Bounds on the spread of a π₁ hole in 3-borylpyrrole

3-Borylpyrrole, C₄H₆BN, is the planar ring NH–CH–C(BH₂)–CH–CH, numbered 1 to 5 in that order, with B6 on C3. The ring atoms lie on a circle in the yz plane, with z pointing from its centre to N1 and numbers increasing from +z towards +y, and outside bonds are radial (120° angles within substituents). It has N1–C2 = 1.35, C2–C3 = 1.40, C3–C4 = 1.45, C4–C5 = 1.38, C5–N1 = 1.38, C3–B6 = 1.52, N–H = 1.01, C–H = 1.09 and B–H = 1.19 Å. Ĥ is the Coulomb Hamiltonian of 6 π electrons (36 more are frozen) in 6 orbitals: π₁² π₂² π₃² of Hartree–Fock (RHF) in cc-pVDZ, and the 3 virtual π combinations closest to the STO-3G space. Its rounded integrals define a finite-basis problem, not the continuum one. Energies are in eV, with totals counted from E(RHF) = −234.093 Eh. The Fock levels are π₁ −15.66 (51% on N1), π₂ −9.62 (34% on C3), π₃ −8.29 (37% on C5), π₄ 5.29 (61% on B6), π₅ 8.17 (41% on C5) and π₆ 11.53 (41% on C3). Percentages are uncertified weights of orbitals on atoms and, below, of vectors in excitations i → a of the RHF determinant (only the largest are listed).

ψ is the lowest of 175 ¹A′ states (in Cs). An electron is suddenly removed from π₁. Bound the probability F(t) that the ion is left less than t above ψ, from k Lanczos steps on the normalized hole state. Their diagonal and off-diagonal elements a_k and b_k are fixed by its first 2k energy moments (ψ comes from an untimed, verified diagonalization). Bounds are rounded outwards. Widths are taken from the printed bounds; other table entries, intermediate steps and diagnostics use unrounded values.

The π₁ spin orbital has occupation 0.9909, and its hole spreads over 210 ²A″ states with mean a₁ = 15.843, against Koopmans' 15.66. The variance, b₁² = 3.937², is 18% π₁ π₂ → π₄, 16% π₁ π₂ → π₅ and 15% π₂² → π₅. By Cantelli, F(12) ≤ 3.937²/(3.937² + 3.843²) ≈ 0.513 and F(24) ≥ 8.157²/(3.937² + 8.157²) ≈ 0.811.

With a₂ = 24.256 and b₂ = 7.716, the orthonormal polynomials at t = 18 are p₁ = 2.157/3.937 = 0.5479 and p₂ = (−6.256×0.5479 − 3.937)/7.716 = −0.9545. So a line at 18 can hold at most 1/(1 + 0.5479² + 0.9545²) ≈ 0.453. It does so when the Lanczos matrix is extended to 3×3 with the diagonal element 18 − 7.716×0.5479/(−0.9545) ≈ 22.4, which gives the rounded weights 0.5126 at 12.9, 0.4523 at 18 and 0.0352 at 31.7. By the Chebyshev–Markov–Stieltjes inequalities, its weight below t, without and with that line, encloses the true one: F(18) is in [0.512, 0.965]. No gap is needed.

The chain goes on with (a, b) = (30.8, 10.7), (39.3, 12.7), …, and 32 steps take 3 ms. The table bounds F(t), and its last row the most that any cell of a fine partition of the energy axis can hold:
t | k = 1 | k = 2 | k = 4 | k = 8 | k = 16 | k = 32
12 | [0, 0.513] | [0, 0.330] | [0, 0.151] | [0, 0.098] | [0.002, 0.005] | [0.002, 0.003]
14 | [0, 0.821] | [0, 0.813] | [0.046, 0.746] | [0.138, 0.699] | [0.548, 0.617] | [0.598, 0.599]
15 | [0, 0.957] | [0.021, 0.922] | [0.298, 0.794] | [0.408, 0.738] | [0.587, 0.633] | [0.598, 0.599]
16 | [0.001, 1] | [0.179, 0.945] | [0.454, 0.836] | [0.522, 0.778] | [0.596, 0.674] | [0.598, 0.658]
17 | [0.079, 1] | [0.369, 0.956] | [0.536, 0.883] | [0.578, 0.834] | [0.605, 0.767] | [0.659, 0.684]
18 | [0.230, 1] | [0.512, 0.965] | [0.591, 0.929] | [0.617, 0.901] | [0.642, 0.870] | [0.670, 0.814]
20 | [0.527, 1] | [0.678, 0.981] | [0.695, 0.974] | [0.737, 0.963] | [0.814, 0.941] | [0.859, 0.917]
24 | [0.811, 1] | [0.821, 1] | [0.890, 0.989] | [0.916, 0.980] | [0.930, 0.974] | [0.941, 0.965]
any one line | ≤ 1 | ≤ 0.91 | ≤ 0.72 | ≤ 0.65 | ≤ 0.61 | ≤ 0.60

Diagonalization (uncertified) finds the main lines 0.60 at 13.33 (57% π₁ hole), 0.043 at 16.22 (45% π₃² → π₅), 0.15 at 18.04 (38% π₂ π₃ → π₄) and 0.061 at 19.02 (29% π₂² → π₄). The widest interval left, at t = 18, is 0.04 eV from the line at 18.04. By k = 32, at least 40% of the π₁ hole is provably outside its strongest line.

For each hole, the same bounds on F at a window's two ends bound the weight in it:
hole | occupation | a₁ | b₁ | k | heaviest Ritz line | window | weight in it
π₁ | 0.991 | 15.84 | 3.94 | 32 | 0.596 at 13.33 | 11 to 15 | [0.596, 0.597]
π₂ | 0.984 | 10.00 | 3.52 | 32 | 0.925 at 9.09 | 7 to 11 | [0.926, 0.927]
π₃ | 0.971 | 8.90 | 2.85 | 32 | 0.934 at 8.20 | 6 to 10 | [0.935, 0.936]